Two-electron density-matrix bounds for 1,2-dioxetanone (C₂H₂O₃) with C1–O1 at 1.7 Å, (6e, 6o)

The model geometry is Cs, with these bond lengths in Å: C1–O1 1.18; C1–C2 1.51; C1–O3 1.37; C2–O2 1.44; O2–O3 1.42; C2–H1, C2–H2 1.09. Angles: O2–C2–C1 86°, O1–C1–C2 140°, H1–C2–C1 116°. Dihedrals: H1–C2–C1–O3 113°, O2–C2–C1–O3 0°, O1–C1–C2–O2 180°. From there C1–O1 is set to 1.7 Å, the pieces moving rigidly. H is the Coulomb Hamiltonian of 6 electrons in the 6 natural orbitals of a ¹A′ CASSCF/6-31G solution, with 16 inner orbitals (13 a′, 3 a″) kept full. This finite model is defined by its integrals in double precision, and its lower bounds say nothing about the continuum.

Orbitals (Cs labels; main atomic weights):
1 (a′): σ(O2–O3); O3 2p 46%, O2 2p 42%
2 (a′): σ(C1–O1); O1 2p 50%, C1 2p 27%
3 (a″): π(C1–O1); O1 2p 69%, C1 2p 28%
4 (a″): π*(C1–O1, C1–O3); C1 2p 59%, O1 2p 30%
5 (a′): σ*(C1–O1); O1 2p 45%, C1 2p 26%
6 (a′): σ*(O2–O3); O2 2p 44%, O3 2p 43%

The determinant Φ with occupations |222000⟩ lies at −300.9915 hartree. E is H's lowest singlet eigenvalue, in millihartree (mEh) from there, and −E will be called the correlation energy. How closely does each positivity condition bound E, and what does it forbid?

Energy bounds are rounded outwards (lower ones down, upper ones up). The gaps and percentages that follow come from the printed numbers, and are rounded down where marked ≥.

⟨H⟩ is linear in the one- and two-electron density matrices (the moments), so its minimum under conditions that every state obeys is a lower bound, here certified in interval arithmetic. The minimizing moments are called the optimum. With annihilators a, occupations n = a†a and their total N, ⟨B†B⟩ ≥ 0 for any linear combination B of monomials aa (D), a†a† (Q) or a†a (G). For aaa (T1) or a†aa (T2), the three-electron terms cancel in ⟨B†B + BB†⟩ ≥ 0. The moments are spin-invariant, and obey the sum rules ⟨X(N − 6)⟩ = ⟨XS_z⟩ = 0 for X = 1 or a†a. So the 6 electrons form 6 singlet and 9 triplet pairs, as do the 6 holes. The 204 distinct moments fill blocks of these sizes.
operators | A′ | A″
D, Q, spin 0 | 13 | 8
D, Q, spin 1 | 7 | 8
G, spin 0 | 20 | 16
G, spin 1 | 20 | 16
T1, spin 1/2 | 36 | 34
T1, spin 3/2 | 8 | 12
T2, spin 1/2 | 112 | 104
T2, spin 3/2 | 44 | 46

H couples Φ by V = 190 mEh to a function with occupations |220200⟩ that lies Δ = 492 above it, so those two alone reach about Δ/2 − √(V² + Δ²/4) = −65. Full CI (95 ¹A′ functions) gives a state Ψ with the leading weights |222000⟩ 0.828, |220200⟩ 0.061, |211110⟩ 0.038, |022002⟩ 0.023, |202020⟩ 0.020, |200220⟩ 0.0064 and occupations 1.930, 1.889, 1.808, 0.191, 0.110, 0.072. Ψ proves E ≤ −193.649 and is numerically exact, so a lower bound's gap to that is its own slack. Among cheaper upper bounds, CISD (31 functions) gives −170, CISDT (64 functions) gives −174.4 and CISDTQ (89 functions) gives −192.61.

In the ladder, Pauli caps each spin orbital at one electron. An eigenvalue is the least value of a condition's mean square over B with coefficients of norm 1, and the last column has those below −10⁻⁵ of the next two conditions, at each optimum.
conditions | E ≥ | gap | gap over −E | seconds | eigenvalues
D | −2848 | 2654.351 | 1371% | 0.07 | Q −2.0, G −6.0
D+Pauli | −2244 | 2050.351 | 1059% | 0.05 | Q −1.0, G −3.4
DQ | −725 | 531.351 | 274% | 0.08 | G −2.0, T1 −0.50
DG | −205.70 | 12.051 | 6.2% | 0.1 | Q −0.039, T1 −0.038
DQG | −203.45 | 9.801 | 5.1% | 0.2 | T1 −0.016, T2 −0.025
DQG+T1 | −198.08 | 4.431 | 2.3% | 0.3 | T2 −0.0060
DQG+T2 | −195.325 | 1.676 | 0.87% | 0.9 | T1 −0.00004
DQG+T1+T2 | −195.318 | 1.669 | 0.86% | 0.9 | –

D alone lets orbital 1 [σ(O2–O3)] hold 2.93 electrons, and Pauli closes 23% of the D gap.

The D+Pauli optimum violates Q, for example on orbital 1 [σ(O2–O3)]. For B = a†₁↑a†₁↓, B†B = (1−n₁↑)(1−n₁↓) = 1 − n₁↑ − n₁↓ + n₁↑n₁↓ has the mean 0.029 in Ψ, but −0.759 in that optimum. In all, Q closes 74% of the D+Pauli gap. Imposing this inequality alone gives E ≥ −2036, or 14% of the gain from Q.

The DQ optimum violates G, for example on orbitals 3 [π(C1–O1)] and 4 [π*(C1–O1, C1–O3)]. Take B₁ = a†₄↑a₃↓ and B₂ = a†₃↑a₄↓.
rounded mean of | Ψ | DQ
B₁†B₁ = n₃↓(1−n₄↑) = n₃↓ − n₃↓n₄↑ | 0.886 | −0.076
B₂†B₂ = (1−n₃↑)n₄↓ = n₄↓ − n₃↑n₄↓ | 0.078 | −0.076
B₁†B₂ = a†₃↓a₄↑a†₃↑a₄↓ = −a†₃↑a†₃↓a₄↓a₄↑ | 0.246 | 0.920
The last column's −0.076 for B₁ is already impossible, and the cross term makes it worse. For B = B₁ − B₂, ⟨B†B⟩ = −0.076 − 0.076 − 2×0.920 = −1.992, against 0.472 in Ψ. In all, G closes 98% of the DQ gap. Imposing this 2×2 block alone gives E ≥ −714, or 2.1% of the gain from G. All of G on these 2 orbitals gives E ≥ −690, or 6.7% of that gain.

The DG optimum violates Q, for example on orbitals 2 [σ(C1–O1)] and 5 [σ*(C1–O1)]. Take B₁ = a†₅↑a†₅↓ and B₂ = a†₂↑a†₂↓.
rounded mean of | Ψ | DG
B₁†B₁ = (1−n₅↑)(1−n₅↓) = 1 − n₅↑ − n₅↓ + n₅↑n₅↓ | 0.922 | 0.918
B₂†B₂ = (1−n₂↑)(1−n₂↓) = 1 − n₂↑ − n₂↓ + n₂↑n₂↓ | 0.030 | 0.024
B₁†B₂ = a₅↓a₅↑a†₂↑a†₂↓ = a†₂↑a†₂↓a₅↓a₅↑ | −0.152 | −0.175
In the last column the cross term's size exceeds the Cauchy–Schwarz limit √(0.918×0.024) = 0.148. For B = B₁ + 4B₂, ⟨B†B⟩ = 0.918 + 16×0.024 − 8×0.175 = −0.098, against 0.186 in Ψ. In all, Q closes 19% of the DG gap. Imposing this 2×2 block alone gives E ≥ −205.54, or 7.1% of the gain from Q. All of Q on these 2 orbitals gives E ≥ −205.52, or 8.0% of that gain.

The DQG optimum violates T1, for example on orbitals 2 [σ(C1–O1)], 3 [π(C1–O1)], 4 [π*(C1–O1, C1–O3)] and 5 [σ*(C1–O1)]. Take B₁ = a₅↑a₃↓a₃↑ and B₂ = a₄↓a₃↑a₂↑ (braces are anticommutators).
rounded mean of | Ψ | DQG
{B₁†, B₁} = n₃↑n₃↓n₅↑ + (1−n₃↑)(1−n₃↓)(1−n₅↑) = 1 − n₃↑ − n₃↓ − n₅↑ + n₃↑n₃↓ + n₃↑n₅↑ + n₃↓n₅↑ | 0.089 | 0.098
{B₂†, B₂} = n₂↑n₃↑n₄↓ + (1−n₂↑)(1−n₃↑)(1−n₄↓) | 0.006 | 0.002
{B₁†, B₂} = −[n₃↑ + (1−n₃↑)]a†₃↓a†₅↑a₄↓a₂↑ = −a†₃↓a†₅↑a₄↓a₂↑ | 0.020 | 0.031
In the last column the cross term's size exceeds the Cauchy–Schwarz limit √(0.098×0.002) = 0.014. For B = B₁ − 3B₂, ⟨B†B + BB†⟩ = 0.098 + 9×0.002 − 6×0.031 = −0.070, against 0.023 in Ψ. In all, T1 closes 55% of the DQG gap. Imposing this 2×2 block alone gives E ≥ −202.88, or 11% of the gain from T1. All of T1 on these 4 orbitals gives E ≥ −201.23, or 41% of that gain.

The DQG optimum violates T2, for example on orbitals 2 [σ(C1–O1)], 3 [π(C1–O1)], 4 [π*(C1–O1, C1–O3)] and 5 [σ*(C1–O1)]. Take B₁ = a†₅↓a₄↓a₄↑ and B₂ = a†₂↓a₄↓a₃↑.
rounded mean of | Ψ | DQG
{B₁†, B₁} = n₄↑n₄↓(1−n₅↓) + (1−n₄↑)(1−n₄↓)n₅↓ = n₅↓ + n₄↑n₄↓ − n₄↑n₅↓ − n₄↓n₅↓ | 0.091 | 0.100
{B₂†, B₂} = (1−n₂↓)n₃↑n₄↓ + n₂↓(1−n₃↑)(1−n₄↓) | 0.009 | 0.001
{B₁†, B₂} = [n₄↓ + (1−n₄↓)]a†₂↓a†₄↑a₅↓a₃↑ = a†₂↓a†₄↑a₅↓a₃↑ | −0.020 | −0.031
In the last column the cross term's size exceeds the Cauchy–Schwarz limit √(0.100×0.001) = 0.010. For B = B₁ + 3B₂, ⟨B†B + BB†⟩ = 0.100 + 9×0.001 − 6×0.031 = −0.077, against 0.052 in Ψ. In all, T2 closes 83% of the DQG gap. Imposing this 2×2 block alone gives E ≥ −202.89, or 6.9% of the gain from T2. All of T2 on these 4 orbitals gives E ≥ −200.85, or 32% of that gain.

T2 closes 62% of the DQG+T1 gap. Its eigenvalue −0.0060 at that optimum belongs to B = 0.45 n₅↑a₂↑ + 0.29 a†₄↑a₅↑a₃↑ + 0.24 n₅↓a₂↑ + 0.24 n₆↑a₁↑ + 0.23 n₆↓a₁↑ + …

The optima's moments, here and above, are uncertified. In this selection, n with no arrow counts both spins, and S is an orbital's spin.
rounded mean of | Ψ | DQG+T1+T2 | DQG+T1 | DQG | DQ
n₁ | 1.930 | 1.930 | 1.930 | 1.929 | 1.005
n₂ | 1.889 | 1.883 | 1.880 | 1.876 | 1.000
n₃ | 1.808 | 1.808 | 1.808 | 1.794 | 1.000
n₄ | 0.191 | 0.191 | 0.191 | 0.204 | 1.000
n₅ | 0.110 | 0.115 | 0.118 | 0.124 | 1.000
n₆ | 0.072 | 0.072 | 0.072 | 0.073 | 0.994
a†₄↑a†₄↓a₃↓a₃↑ | −0.246 | −0.243 | −0.244 | −0.252 | −0.920
a†₆↑a†₆↓a₁↓a₁↑ | −0.161 | −0.161 | −0.161 | −0.164 | 0.009
a†₅↑a†₅↓a₂↓a₂↑ | −0.152 | −0.157 | −0.157 | −0.163 | 0.003
S₄·S₅ | −0.023 | −0.024 | −0.023 | −0.026 | 0.000
S₂·S₃ | −0.022 | −0.023 | −0.021 | −0.028 | 0.000

So −195.318 ≤ E ≤ −193.649. CISD provably holds at least 170/203.45 ≥ 83.5% of the correlation energy by DQG, and 170/195.318 ≥ 87.0% by DQG+T1+T2.